A two-dimensional exciton near a dielectric interface

At the distance d = 0.25 begins a medium with 1/3 times the permittivity, so v = 1/r + 0.5/√(r² + 0.25). In excitonic units the relative motion in the continuum plane has H = −½∇² + V, with V = −v. Enclose E, the lowest level with angular momentum m = 0.

Bounds are rounded outwards (lower ones down, upper ones up), and coefficients so as to lower each tangent and raise the parabola. Gaps and percentages come from the printed numbers.

Near 0, v ≈ 1/r + 1, and far out v ≈ 1.5/r − 0.0625/r³. Since V ≥ −1.5/r, the Coulomb level with no nodes, n = 1/2, gives E ≥ −1.5²/(2·0.5²) = −9/2. V is convex in 1/r, so it lies above its tangent at r = 0.23, −0.75 − 1.037/r. Hence E ≥ −0.75 − 1.037²/(2·0.5²) ≥ −2.901. V is concave in r², so it lies below the parabola −2.653 + 1.368r² that touches at r = 0.78. Its frequency is ω = √2.736, so E ≤ −2.653 + ω ≤ −0.998.

The positive function ψ = (r + 0.81)^(0.2835) exp(−2.35r) has
  Hψ/ψ = V − 2.76125 + 1/r + 0.841225/(r + 0.81) + 0.101563875/(r + 0.81)².
Interval arithmetic shows that this exceeds −2.79 everywhere, so by Barta's theorem E does too.
Some values, each from the unrounded v:
r | r·v | V | tangent | parabola | Hψ/ψ
0.01 | 1.01 | −101 | −104 | −2.65 | −2.58
0.05 | 1.05 | −21.0 | −21.5 | −2.65 | −2.64
0.1 | 1.10 | −11.0 | −11.1 | −2.64 | −2.69
0.2 | 1.19 | −5.93 | −5.94 | −2.60 | −2.76
0.3 | 1.26 | −4.19 | −4.21 | −2.53 | −2.78
0.5 | 1.35 | −2.71 | −2.82 | −2.31 | −2.77
0.7 | 1.41 | −2.01 | −2.23 | −1.98 | −2.74
1 | 1.45 | −1.45 | −1.79 | −1.29 | −2.71
2 | 1.49 | −0.743 | −1.27 | 2.82 | −2.69

Temple's E ≥ ⟨H⟩ − variance/(ρ − ⟨H⟩) needs a floor ρ under all but one level of m = 0. The tangent at r = 1.6, with n = 3/2, gives −0.0266 − 1.435²/(2·1.5²) ≥ −0.4843. That is used as ρ. The trial φ = (1 + 0.5r)exp(−2.5r) has Hφ = (−1.75 − 1.5625r)exp(−2.5r) + (V + 1/r)φ, so ⟨H⟩ ≈ 2.1832 − 4.9287 = −2.7455, the first term being kinetic, with variance 0.00268. Subtracting 0.00268/2.26 gives E ≥ −2.747.

Lehmann's and Ritz's bounds from (1 + (α − 2)r)exp(−αr), with a geometric sequence of α chosen afresh in each row. The moments (uncertified) are Ritz's, and the variance is that of the mixture with the highest Temple bound. Gaps are relative to the binding at the best upper bound.
functions | first α | ratio | ⟨r⟩ | ⟨v⟩ | variance | lower | upper | gap/binding | seconds, given the α
1 | 2.5 | – | 0.471 | 4.93 | 0.0027 | −2.7467 | −2.7454 | 4.7e-4 | 0.02
2 | 1.7 | 1.5 | 0.464 | 4.99 | 3.4e-4 | −2.74622 | −2.74607 | 5.5e-5 | 0.03
3 | 2 | 1.5 | 0.463 | 4.99 | 4.7e-5 | −2.746098 | −2.746078 | 7.3e-6 | 0.03
5 | 2 | 1.3 | 0.463 | 4.99 | 1.1e-6 | −2.74608632 | −2.74608598 | 1.2e-7 | 0.04

So −2.74608632 ≤ E ≤ −2.74608598. Half of the variance comes from r < 0.70 with one function, and from r < 0.33 with 5. Relative to the binding energy, the earlier lower bounds fall short of the best upper one by 64% (Coulomb), 5.6% (tangent) and 1.6% (Barta).

Some low levels:
m, level | tangent | parabola | lower | upper
0, 1 | −2.901 | −0.998 | −2.7461 | −2.7460
1, 1 | −0.4843 | −0.277 | −0.4678 | −0.4677
0, 2 | −0.4843 | −0.1246 | −0.4214 | −0.4213
2, 1 | −0.1795 | −0.1246 | −0.1784 | −0.1783
1, 2 | −0.1795 | −0.0699 | −0.1734 | −0.1733
0, 3 | −0.1795 | −0.0448 | −0.1625 | −0.1624
So 2p lies at least 0.0463 below 2s, with which 1/r makes it degenerate. The first two s levels' upper bounds give binding energies in the ratio 6.5, against 9 for 1/r.